Choosing moments to bound the energy of o-divinylbenzene in the extended Hubbard model

The molecule is C₁₀H₁₀, with the SMILES C=Cc1ccccc1C=C. Its 10 carbons, numbered in that order, have one π orbital each, and the 10 bonds are 1–2–…–10 and 3–8. The Hamiltonian is H = −Σ tᵢⱼhᵢⱼ + U Σ nᵢ↑nᵢ↓ + V Σ (nᵢ − 1)(nⱼ − 1), where hᵢⱼ = Σσ (c†ᵢσ cⱼσ + h.c.) hops along a bond. The hopping tᵢⱼ is 1.1 on 1–2 and 9–10, 0.9 on 2–3 and 8–9, and 1 on the other bonds, with U = 3 and V = 0.5 on the bonds.

E₀ is the lowest energy of this finite lattice model with 10 π electrons. Which of 11 families of constraints raise a lower bound on it most?

Bounds are rounded outwards (lower ones down, upper ones up). Unless stated otherwise, gaps and percentages come from the printed numbers.

The Hückel levels are ±2.210, ±1.420, ±1.417, ±0.849 and ±0.641, so 10 free electrons close a shell below a gap of 1.282, at a total of −13.07. With the interaction, the best determinant found, which breaks spin symmetry with |n↑ − n↓| up to 0.56, gives E₀ ≤ −6.8115, and a Lanczos vector of spin 0 over 63,504 determinants gives E₀ ≤ −7.9228. Their difference, 1.1113, serves as the correlation energy.

A ground state makes the matrix ⟨A†B⟩ positive semidefinite for A, B in any list of operators, and has ⟨A†(Σnᵢ − 10)⟩ = 0, so the least ⟨H⟩ under these conditions is a lower bound. The first list has 1, cᵢσ, nᵢ, nᵢ↑nᵢ↓, cᵢ↑cᵢ↓, the spins Sᵢ and their adjoints. Averaging over spin rotations, particle–hole conjugation and the symmetry (1↔10, 2↔9, 3↔8, 4↔7, 5↔6) leaves 120 unknown moments, and the bound is −13.0740, which up to rounding is no better than dropping the interaction. No state has the optimal moments found. They make atom 2 empty, single and double with probabilities p₀ = 0.000, p₁ = 1.000 and p₂ = 0.000, for which Cauchy–Schwarz limits √(⟨h₁₂⟩² + ⟨h₂₃⟩²) to √(8p₁)(√p₀ + √p₂) = 0.00, yet they have √(1.856² + 0.732²) = 2.00.

At atom 3 the equations of motion are
  [c₃↑, H] = −0.9c₂↑ − c₄↑ − c₈↑ + 3n₃↓c₃↑ + φc₃↑,
  [n₃↓c₃↑, H] = 3n₃↓c₃↑ + φn₃↓c₃↑ − 0.9(n₃↓c₂↑ − S⁻₃c₂↓ + c†₂↓c₃↑c₃↓) − (n₃↓c₄↑ − S⁻₃c₄↓ + c†₄↓c₃↑c₃↓) − (n₃↓c₈↑ − S⁻₃c₈↓ + c†₈↓c₃↑c₃↓),
where φ = 0.5(n₂ − 1) + 0.5(n₄ − 1) + 0.5(n₈ − 1) is the potential of the other atoms.
They suggest some of these 11 candidates, each taken together with adjoints, spin-rotated images and i ↔ j:
- Hubbard operators: nᵢ↓cᵢ↑ on the 10 atoms
- hops: Σσ c†ᵢσ cⱼσ on the 10 bonds
- spin-flip hops: c†ᵢ↑cⱼ↓ on the 10 bonds
- spin-dressed electrons: Sᶻᵢcⱼ↑ + S⁻ᵢcⱼ↓ on the 10 bonds
- charge-dressed electrons: nᵢcⱼ↑ on the 10 bonds
- assisted hops: Σσ (nᵢ,−σ − ½)c†ᵢσ cⱼσ on the 10 bonds
- spin-dressed Hubbard operators: Sᶻᵢ(nⱼ↓ − ½)cⱼ↑ + S⁻ᵢ(nⱼ↑ − ½)cⱼ↓ on the 10 bonds
- distant pair dressings: c†ₖ↓cᵢ↑cᵢ↓ on the 12 pairs i, k two bonds apart
- distant hops: c†ᵢσ cₖσ′ on the 12 pairs i, k two bonds apart
- three-site operators: the spin-½ parts of c†cc, one factor per atom, on the 12 connected triples
- two-site density matrices: ρ ⪰ 0 on the 10 bonds

Each round tries every candidate left. The table gives the share of the remaining gap that it closes, and the best is kept. A row ends when its family is kept. We stop after six rounds. Figures for sets whose bounds aren't printed use unrounded values.

candidate | round 1 | round 2 | round 3 | round 4 | round 5 | round 6
Hubbard operators | 76%
hops | 52% | 30% | 0% | 0.4% | <0.1% | 0.4%
spin-flip hops | 11% | 0% | 0% | 5% | 3% | 7%
spin-dressed electrons | 0% | 14% | 47%
charge-dressed electrons | 60% | 70%
assisted hops | 45% | 0.4% | 0% | 0% | 0% | 0.2%
spin-dressed Hubbard operators | 0% | 7% | 29% | 24% | 25%
distant pair dressings | 0% | 12% | 7% | 13% | 12% | 11%
distant hops | 0% | <0.1% | 0% | 4% | 0% | 0%
three-site operators | 0% | 6% | 36% | 54%
two-site density matrices | 36% | 3% | 0% | 0% | 1% | 3%

round | added | moments | largest block | seconds for the kept set | E₀ ≥ | gap/correlation energy
1 | Hubbard operators | 155 | 10 | 0.05 | −9.1822 | 113%
2 | charge-dressed electrons | 278 | 20 | 0.09 | −8.2962 | 34%
3 | spin-dressed electrons | 467 | 30 | 0.3 | −8.1212 | 18%
4 | three-site operators | 1597 | 66 | 5.6 | −8.0132 | 8.1%
5 | spin-dressed Hubbard operators | 2119 | 76 | 10 | −7.9907 | 6.1%
6 | distant pair dressings | 2724 | 88 | 18 | −7.9829 | 5.4%

The spin-dressed electrons work together with the Hubbard operators: they raise the bound by under 0.001 in round 1, but by 0.176 in round 2. Once the Hubbard operators are in, the gain from hops falls from 2.663 to 0.382. Leaving one family out of the final set multiplies its gap by 3.7 (Hubbard operators), 9.4 (charge-dressed electrons), 2.1 (spin-dressed electrons), 2.1 (three-site operators), 1.32 (spin-dressed Hubbard operators) and 1.13 (distant pair dressings).

Here are some uncertified moments of the optima found, beside the symmetry-averaged trial state's. Spin correlations are left out where the energy needn't fix them yet.

moment | round 1 | round 2 | round 6 | trial state
⟨n₁↑n₁↓⟩ | 0.120 | 0.113 | 0.129 | 0.130
⟨n₂↑n₂↓⟩ | 0.149 | 0.142 | 0.146 | 0.145
⟨n₃↑n₃↓⟩ | 0.171 | 0.149 | 0.168 | 0.173
⟨n₄↑n₄↓⟩ | 0.153 | 0.136 | 0.156 | 0.161
⟨n₅↑n₅↓⟩ | 0.153 | 0.139 | 0.156 | 0.161
⟨h₁₂⟩ | 1.616 | 1.580 | 1.646 | 1.662
⟨h₂₃⟩ | 0.796 | 0.745 | 0.637 | 0.605
⟨h₃₄⟩ | 1.169 | 1.122 | 1.159 | 1.169
⟨h₃₈⟩ | 1.071 | 1.027 | 1.094 | 1.113
⟨h₄₅⟩ | 1.255 | 1.208 | 1.215 | 1.223
⟨S₁·S₂⟩ | – | – | −0.497 | −0.504
⟨S₂·S₃⟩ | – | – | −0.077 | −0.068
⟨S₃·S₄⟩ | – | – | −0.250 | −0.243
⟨S₃·S₈⟩ | – | – | −0.219 | −0.217

The mean occupations per one-electron orbital, each rounded on its own, are:

level | round 1 | round 2 | round 6 | trial state
−2.210 | 1.980 | 1.964 | 1.945 | 1.944
−1.420 | 1.942 | 1.908 | 1.900 | 1.898
−1.417 | 1.942 | 1.907 | 1.909 | 1.906
−0.849 | 1.855 | 1.795 | 1.848 | 1.865
−0.641 | 1.776 | 1.714 | 1.819 | 1.844
0.641 | 0.224 | 0.286 | 0.181 | 0.156
0.849 | 0.145 | 0.205 | 0.152 | 0.134
1.417 | 0.058 | 0.093 | 0.091 | 0.094
1.420 | 0.058 | 0.092 | 0.100 | 0.102
2.210 | 0.020 | 0.036 | 0.055 | 0.056

With the multipliers checked in interval arithmetic, the families kept give −7.9829 ≤ E₀ ≤ −7.9228. For other values of V, here is the bracket with the first list and Hubbard operators, and the share of it that one more family closes.

V | 0 | 0.375 | 0.75 | 1.5 | 3
E₀ ≤ | −7.279 | −7.750 | −8.294 | −9.764 | −18.396
E₀ ≥ | −7.825 | −8.810 | −10.007 | −13.238 | −22.956
hops | 0% | 26% | 36% | 40% | 55%
spin-flip hops | 0% | 0% | 0% | 0% | 0%
spin-dressed electrons | 57% | 20% | 6% | 1% | 3%
charge-dressed electrons | 24% | 64% | 78% | 84% | 81%
assisted hops | 0% | 0.4% | 0.5% | 1% | 1%
spin-dressed Hubbard operators | 31% | 10% | 3% | 0% | 2%
distant pair dressings | 4% | 14% | 8% | 4% | 8%
distant hops | 0% | <0.1% | 0.1% | 0.4% | 1%
three-site operators | 18% | 9% | 3% | 1% | 17%
two-site density matrices | 0% | 3% | 4% | 5% | 6%